Ground-state bootstrap of a Kerr oscillator with one-photon driving

A bosonic mode a has, with no cut-off on the number of quanta,
  H = a†²a² − 3a†a − 2(a† + a) − 0.25(a†³a + a†a³).
Bound its lowest eigenvalue E₀ on both sides.

Bounds, including derived ones, are rounded outwards (lower ones down, upper ones up). Widths and growth factors come from the printed numbers, and keep two significant digits.

Means are taken in a ground state, averaged over complex conjugation, so they are real. The equation of motion is
  [a, H] = −0.75a†²a + 2a†a² − 0.25a³ − 3a − 2
For y(m, n) = ⟨a†ᵐaⁿ⟩, stationarity is the recursion
  −0.25(m − 3n) y(m + 2, n) + 2(m − n) y(m + 1, n + 1) − 0.25(3m − n) y(m, n + 2) + 0.75n(n − 1) y(m + 1, n − 1) + (m − n)(m + n − 4) y(m, n) − 0.75m(m − 1) y(m − 1, n + 1) + 2n y(m, n − 1) − 2m y(m − 1, n) + 0.25n(n − 2)(n − 1) y(m, n − 2) − 0.25m(m − 2)(m − 1) y(m − 2, n) = 0
Some of its first cases, as ⟨[O, H]⟩ = 0, are
  O = a: −0.25⟨a³⟩ + 1.25⟨a†a²⟩ − 3⟨a⟩ − 2 = 0
  O = a²: −0.5⟨a⁴⟩ + 4⟨a†a³⟩ − 1.5⟨a†²a²⟩ − 4⟨a²⟩ − 1.5⟨a†a⟩ − 4⟨a⟩ = 0
  O = a†a²: 0.25⟨a†a⁴⟩ + 0.75⟨a†²a³⟩ − 2.5⟨a†a²⟩ + 2⟨a²⟩ − 4⟨a†a⟩ = 0
  O = a³: −0.75⟨a⁵⟩ + 6⟨a†a⁴⟩ − 2.25⟨a†²a³⟩ − 3⟨a³⟩ − 4.5⟨a†a²⟩ − 6⟨a²⟩ − 1.5⟨a⟩ = 0
No operator lowers the ground energy, so ⟨O†[H, O]⟩ ≥ 0:
  O = a: ⟨a†a³⟩ − 2⟨a†²a²⟩ + 3⟨a†a⟩ + 2⟨a⟩ ≥ 0
  O = a†: −⟨a†a³⟩ + 2⟨a†²a²⟩ − 1.5⟨a²⟩ + ⟨a†a⟩ − 2⟨a⟩ − 3 ≥ 0
  O = a†a: ⟨a†a³⟩ + 2⟨a⟩ ≥ 0
  O = a²: 2⟨a†²a⁴⟩ − 4⟨a†³a³⟩ + 1.5⟨a†a³⟩ + 4⟨a†²a²⟩ + 4⟨a†a²⟩ ≥ 0
  O = a†²: −2⟨a†²a⁴⟩ + 4⟨a†³a³⟩ − 11.5⟨a†a³⟩ + 20⟨a†²a²⟩ − 4⟨a†a²⟩ − 12⟨a²⟩ + 8⟨a†a⟩ − 8⟨a⟩ − 8 ≥ 0

For a short certificate, H equals −12.57 + v†Gv, where the positive pivots of G's Gaussian elimination show that it is a sum of squares:
  v = (a†a, a†², a, a†, 1), G = [0.9272, −0.25, 0.229, −0.305, −2.67; −0.25, 0.0728, 0, 0.076, 0.589; 0.229, 0, 0.9966, −0.089, −2.73; −0.305, 0.076, −0.089, 0.125, 0.883; −2.67, 0.589, −2.73, 0.883, 12.2994], pivots ≈ 0.93, 0.0054, 0.23, 0.0032, 0.023
So E₀ ≥ −12.57.

By themselves, squares O†O with O above degree 2 add nothing, since their leading terms can't cancel. They count in the rows that impose both ⟨O†O⟩ ≥ 0 and ⟨O†[H, O]⟩ ≥ 0. The table has the least and greatest ⟨H⟩ that the constraints allow, for all O up to a degree, from exactly checked semidefinite duals. The width between them is relative to 0.356, the best upper bound's gain over the best coherent state, whose energy is about −12.

constraints | free moments | lower | upper | width | seconds
squares only | 8 | −12.3651 | none | — | 0.01
both, degree 2 | 9 | −12.3651 | −2.199 | 29 | 0.03
both, degree 3 | 12 | −12.355725 | −12.294 | 0.17 | 0.05
both, degree 4 | 15 | −12.355691497 | −12.3556854 | 1.7×10⁻⁵ | 0.08
both, degree 5 | 18 | −12.355691482 | −12.355691481 | 2.8×10⁻⁹ | 0.2

A trial state with 70 oscillator states gives E₀ ≤ −12.355691481. With constraints left out at degree 4, and a looser tolerance that alone can cost up to 4×10⁻⁹, each bound's distance from the opposite end of the best interval, [−12.355691482, −12.355691481], grows by the factor in brackets:

restriction | lower | upper
O above degree 2 only annihilates | −12.3589 (×2.0×10⁵) | −10.614 (×2.9×10⁵)
O above degree 2 has at most one creation operator | −12.35652 (×52000) | −12.198 (×26000)
⟨O†[H, O]⟩ ≥ 0 only to degree 3, stationarity kept | −12.355691511 (×1.9) | −12.35519 (×82)
⟨O†O⟩ only to degree 3 | −12.355704 (×780) | −12.3519 (×620)

With ⟨H⟩ at most the trial state's energy, the constraints bound other means, beside uncertified values.

mean of | certified at degree 4 | an optimum with squares only
a†a | [4.05802, 4.05803] | 4.06
a†²a² | [15.08198, 15.08199] | 15.06
a† + a | [3.98175, 3.98176] | 3.98
a†² + a² | [7.54189, 7.54190] | 7.52

The best coherent state, rounded to a = 2, gives E₀ ≤ −12.000. The ratio ⟨a†²a²⟩/⟨a†a⟩² is in [0.9158, 0.9159], so the number distribution is narrower than Poisson's. The variance of a + a† is in [0.8035, 0.8037], below the vacuum's 1.